The quadrupole polarizability of a confined Coulomb centre, in three dimensions

One particle moves in the 3D continuum with H = −½∇² + V and V = 6/(1 − r)² − 4/(r(1 − r)) for r < 1, with a hard wall at r = 1. The positive function ψ = (1 − r)⁴ solves Hψ = Eψ with E = 0, and so is the ground state. For W = r² P₂(cos θ), bound α = 2⟨Wψ|(H − E)⁻¹|Wψ⟩/⟨ψ|ψ⟩ from both sides, using only averages in ψ. Bounds are rounded outwards. Widths are taken from the printed bounds; other table entries, intermediate steps and diagnostics use unrounded values.

As an exception, percentages come from the printed numbers.

The density ψ² has ⟨r²⟩ = 1/13, ⟨r³⟩ = 5/182, ⟨r⁴⟩ = 1/91, ⟨r⁵⟩ = 1/208 and ⟨r⁶⟩ = 1/442. With u = rψ′/ψ, ⟨u²r²⟩ = 60/91, ⟨u²r³⟩ = 30/91 and ⟨u²r⁴⟩ = 16/91, and by parts ⟨2urᵏ⟩ = −(k + 3)⟨rᵏ⟩. The angular factor Y = P₂(cos θ) has mean square 1/5, and −r²∇²Y = 6Y.

For a trial response Fψ, the energy above E is ½⟨|∇F|²⟩, so Hylleraas's principle reads α ≥ ⟨4FW − |∇F|²⟩. With F = f(r)Y this is (1/5)⟨4fr² − f′² − 6f²/r²⟩. The best multiple of r² gives Kirkwood's α ≥ (1/5)×(2/91)²/(10/13) = 2/15925 ≈ 0.0001255. Adding r³ gives the matrix [10/13, 30/91; 30/91, 15/91] and source v = (2/91, 1/104), so f = r²/40 + r³/120 and α ≥ (1/5)×(11/17472) = 11/87360 ≈ 0.00012591.

From above, take any flow J that carries the induced charge, −∇·(ψ²J) = 2ψ²W. Then ⟨4FW − |∇F|²⟩ = ⟨|J|² − |J − ∇F|²⟩, so α ≤ ⟨|J|²⟩ (Thomson's principle), with no need for a gap. For J = aY r̂ + br∇Y, any a(r) fixes 6b = 2r³ + ra′ + (2 + 2u)a, and α ≤ (1/5)⟨a² + 6b²⟩. A purely angular flow gives α ≤ (2/15)⟨r⁶⟩ = 1/3315 ≈ 0.0003017. For a = cr, the bound is (1/30)[2/221 − 2×(8/91)c + Bc²], with B = 4×(60/91) − 15×(1/13) = 135/91. At c = 8/135 it is α ≤ 401/3132675 ≈ 0.0001281. Two terms have B = [135/91, 60/91; 60/91, 30/91] and the source 4v, so a = r/15 − r²/60 and α ≤ 79/618800 ≈ 0.00012767.

With n terms on each side (powers 2, 3, 4, 5, … in f, and one lower in a):
n | ms | α ≥ | α ≤ | width/α
1 | 0.4 | 0.0001255 | 0.0001281 | 2.1%
2 | 0.6 | 0.0001259 | 0.0001277 | 1.4%
3 | 0.9 | 337/2668575 | 337/2668575 | 0

The bounds meet, so J = ∇F and α is exact. Kirkwood's value, 2/15925, is 0.55% too low. Read backwards with the last row, Unsöld's α ≤ 2⟨W²⟩/Δ limits the gap Δ from E to this channel's spectrum to at most 34.81.